A characteristic polynomial for the four-state quantum Potts model on a triangle

The bonds ⟨ij⟩ are 1–2, 1–3, 2–3. Each site has one of four colours. A bond with equal colours has energy J, and each change of one site's colour has amplitude −h. Enclose the lowest eigenvalue E₀ for
  (a) J = −2; h = 1
  (b) J = 3; h = 1
  (c) J = −2; h = 3

Bounds are rounded outwards (lower ones down, upper ones up). Percentages come from the rounded numbers as printed.

(a) No off-diagonal element is positive, so by Perron–Frobenius some ground state is nonnegative and has every symmetry. Up to the site permutations (1 2 3) and (1 2), and renaming the colours, the amplitudes (with their weights) are ψ₁ on AAA (4), ψ₂ on AAB (36), ψ₃ on ABC (24). The weight w counts the configurations that share an amplitude. H is symmetric for the squared norm Σ wψ², and ⟨H⟩ = Σ wψ(Hψ)/Σ wψ². On the amplitudes, H acts as
  (Hψ)₁ = −6ψ₁ − 9ψ₂
  (Hψ)₂ = −ψ₁ − 6ψ₂ − 4ψ₃
  (Hψ)₃ = −6ψ₂ − 3ψ₃
The sums of the principal minors, size by size, are −6 − 6 − 3 = −15; 27 + 18 − 6 = 39; 63. So q(x) = det(x − H) = x³ + 15x² + 39x − 63.

Expand about a whole number just below the spectrum: q(−11 + u) = u³ − 18u² + 72u − 8. The roots u are real because H is Hermitian, and positive because the signs alternate. With cₖ the coefficient of uᵏ, Σ 1/u = −c₁/c₀ and Σ 1/u² = (c₁² − 2c₀c₂)/c₀², and each sum exceeds the term of the lowest root. Σ 1/u = 9 gives E₀ ≥ −10.8889 (Newton's step), and Σ 1/u² = (72² − 2·8·18)/8² gives E₀ ≥ −11 + 8/√4896 ≥ −10.8857. The quotient of the sums is a weighted mean of the roots, so E₀ ≤ −11 + 72·8/4896 ≤ −10.8823. The trial state ψ = (7, 4, 3) has Hψ = (−78, −43, −33) and ⟨H⟩ = (−2184 − 6192 − 2376)/(196 + 576 + 216) = −2688/247 ≤ −10.8825.

Hence −10.8857 ≤ E₀ ≤ −10.8825, a gap of 0.066% of the trial energy's depth below the best unsymmetrized configuration (at −6). Numerically (uncertified) E₀ ≈ −10.88564, so the upper bound has 98% of the slack.

(b) Now
  (Hψ)₁ = 9ψ₁ − 9ψ₂
  (Hψ)₂ = −ψ₁ − ψ₂ − 4ψ₃
  (Hψ)₃ = −6ψ₂ − 3ψ₃
The minors add to 9 − 1 − 3 = 5; −18 − 27 − 21 = −66; −162. So q(x) = x³ − 5x² − 66x + 162.

Now q(−8 + u) = u³ − 29u² + 206u − 142. Σ 1/u = 103/71 gives E₀ ≥ −7.3107, and Σ 1/u² = (206² − 2·142·29)/142² gives E₀ ≥ −8 + 142/√34200 ≥ −7.2322. Their quotient gives E₀ ≤ −8 + 206·142/34200 ≤ −7.1446. The trial state ψ = (3, 5, 7) has Hψ = (−18, −36, −51) and ⟨H⟩ = (−216 − 6480 − 8568)/(36 + 900 + 1176) = −159/22 ≤ −7.2272.

Hence −7.2322 ≤ E₀ ≤ −7.2272, a gap of 0.069% of the trial energy's depth below the best unsymmetrized configuration (at 0). Numerically E₀ ≈ −7.22928, so the lower bound has 58% of the slack.

(c) Now
  (Hψ)₁ = −6ψ₁ − 27ψ₂
  (Hψ)₂ = −3ψ₁ − 14ψ₂ − 12ψ₃
  (Hψ)₃ = −18ψ₂ − 9ψ₃
The minors add to −6 − 14 − 9 = −29; 3 + 54 − 90 = −33; 1269. So q(x) = x³ + 29x² − 33x − 1269.

Now q(−29 + u) = u³ − 58u² + 808u − 312. Σ 1/u = 101/39 gives E₀ ≥ −28.6139, and Σ 1/u² = (808² − 2·312·58)/312² gives E₀ ≥ −29 + 312/√616672 ≥ −28.6027. Their quotient gives E₀ ≤ −29 + 808·312/616672 ≤ −28.5911. The trial state ψ = (9, 8, 7) has Hψ = (−270, −223, −207) and ⟨H⟩ = (−9720 − 64224 − 34776)/(324 + 2304 + 1176) = −9060/317 ≤ −28.5804.

Hence −28.6027 ≤ E₀ ≤ −28.5911, a gap of 0.051% of the upper bound's depth below the best unsymmetrized configuration (at −6). Numerically E₀ ≈ −28.6026, so the upper bound has over 99% of the slack.